Counting the bound states of the Tietz potential

In the continuum in three dimensions, H = −½∇² + V(r) in atomic units, with V(r) = −60/(r(1 + r)²). For E = 0, −30 and −140, limit the number N(ℓ) of levels below E with angular momentum ℓ, and the total Σ(2ℓ + 1)N(ℓ).

Limits and their constants are rounded outwards to the digits shown (lower ones down, upper ones up), before being turned into whole counts; bounds on q may have an extra margin. The tables' limits and the percentages come from the printed numbers.

In t = ln r, N(ℓ) counts the levels of −d²/dt² − q below −λ², where λ = ℓ + ½ and q = r²(E − V)/0.5. At E = 0, q = 120r/(1 + r)², which peaks at r ≈ 1.0. As q ≤ 30.01 ≤ 5.5², only ℓ ≤ 4 can count (Hardy). Each nodal interval needs its own share of ∫q₊^p dt, where q₊ = max(q, 0) (Bargmann for p = 1, otherwise Glaser–Martin–Grosse–Thirring):
∫q₊ dt = 120, times 1/2, gives N ≤ 60.00/λ
∫q₊² dt = 2400, times 3/16, gives N ≤ 450.0/λ³
∫q₊⁴ dt = 10368000/7 ≈ 1481100, times 945/8192, gives N ≤ 170900/λ⁷
∫√q₊ dt = 2π√30 ≈ 34.414, times 2/π, gives N ≤ 21.91, as V is monotonic (Calogero–Cohn)
Solvable wells in t, with y ∝ r^b, give both limits. Pöschl and Teller's c + Ay/(1 + y)² has ⌈(√(A + b²/4) − 2√(λ² − c))/b − ½⌉ levels. A negative count means none. Interval arithmetic proves:
(a) Aimed at ℓ = 0, y = r allows q ≥ 120y/(1 + y)², so N ≥ ⌈10.465 − 2λ⌉.
(b) Aimed at ℓ = 0, y = r allows q ≤ 120y/(1 + y)², so N ≤ ⌈10.466 − 2λ⌉.
The table has the three integral limits that depend on λ, which are to be rounded down, and the lettered ones, which are to be rounded up. Then come the range that all the limits prove, Calogero and Cohn's included, and the true N from a validated node count.
ℓ | p=1 | p=2 | p=4 | (a) | (b) | proved | N
0 | 120 | 3600 | 21900000 | 9.46 | 9.47 | 10 | 10
1 | 40.0 | 134 | 10100 | 7.46 | 7.47 | 8 | 8
2 | 24.0 | 28.8 | 281 | 5.46 | 5.47 | 6 | 6
3 | 17.2 | 10.5 | 26.6 | 3.46 | 3.47 | 4 | 4
4 | 13.4 | 4.94 | 4.58 | 1.46 | 1.47 | 2 | 2
The total is exactly 10 + 24 + 30 + 28 + 18 = 110. For ℓ ≤ 4, Bargmann alone allows 596, and all the integrals 295. Numerically, as λ rises from ½, N drops at λ ≈ 0.73293, 1.23293, 1.73293, 2.23293, 2.73293, 3.23293, 3.73293, 4.23293, 4.73293 and 5.23293. These have Σλ ≈ 29.82930 and Σλ³ ≈ 449.9861, which are 50% and 99.997% of their Lieb–Thirring limits, 60.00 and 450.0.

At E = −30, q = 60r(2/(1 + r)² − r), which peaks at r ≈ 0.31 and vanishes at 0.696. As q ≤ 15.92 ≤ 4.5², only ℓ ≤ 3 can count. The integrals are about 34.713, 374.42, 65724 and 13.384, so N ≤ 17.36/λ, 70.21/λ³, 7582/λ⁷ and 8.53.
Morse's c + A(2y − y²) has ⌈(√A − √(λ² − c))/|b| − ½⌉ levels.
(a) Aimed at ℓ = 0, y = r/0.31 allows q ≥ −0.09 + 16(2y − y²), so N ≥ ⌈3.500 − √(λ² + 0.09)⌉.
(b) Aimed at ℓ = 0, y = (r/0.31)^(3/4) allows q ≤ 16(2y − y²), so N ≤ ⌈29/6 − 4λ/3⌉.
ℓ | p=1 | p=2 | p=4 | (a) | (b) | proved | N
0 | 34.8 | 562 | 971000 | 2.91 | 4.17 | 3–5 | 4
1 | 11.6 | 20.9 | 444 | 1.97 | 2.84 | 2–3 | 3
2 | 6.95 | 4.50 | 12.5 | 0.98 | 1.50 | 1–2 | 2
3 | 4.96 | 1.64 | 1.18 | −0.02 | 0.17 | 0–1 | 1
The total, 30, is bracketed by 3 + 6 + 5 = 14 and 5 + 9 + 10 + 7 = 31.

At E = −140, q = 40r(3/(1 + r)² − 7r), which peaks at r ≈ 0.13 and vanishes at 0.267. As q ≤ 7.49 ≤ 3.5², only ℓ ≤ 2 can count. The integrals are about 15.308, 76.722, 2956.2 and 8.7404, so N ≤ 7.654/λ, 14.39/λ³, 341.1/λ⁷ and 5.57.
(a) Aimed at ℓ = 0, y = r/0.13 allows q ≥ 7.4(2y − y²), so N ≥ ⌈2.220 − λ⌉.
(b) Aimed at ℓ = 2, y = r/0.14 allows q ≤ 2.18 + 5.4(2y − y²), so N ≤ ⌈1.824 − √(λ² − 2.18)⌉ for λ² > 2.18.
(c) Aimed at ℓ = 0, y = r/0.21 allows q ≤ 0.04 + 12(2y − y²), so N ≤ ⌈2.965 − √(λ² − 0.04)⌉.
ℓ | p=1 | p=2 | p=4 | (a) | (b) | (c) | proved | N
0 | 15.4 | 116 | 43700 | 1.72 | none | 2.51 | 2–3 | 2
1 | 5.11 | 4.27 | 19.97 | 0.72 | 1.56 | 1.48 | 1–2 | 1
2 | 3.07 | 0.93 | 0.56 | −0.28 | −0.19 | 0.48 | 0 | 0
The total, 5, is bracketed by 2 + 3 = 5 and 3 + 6 = 9.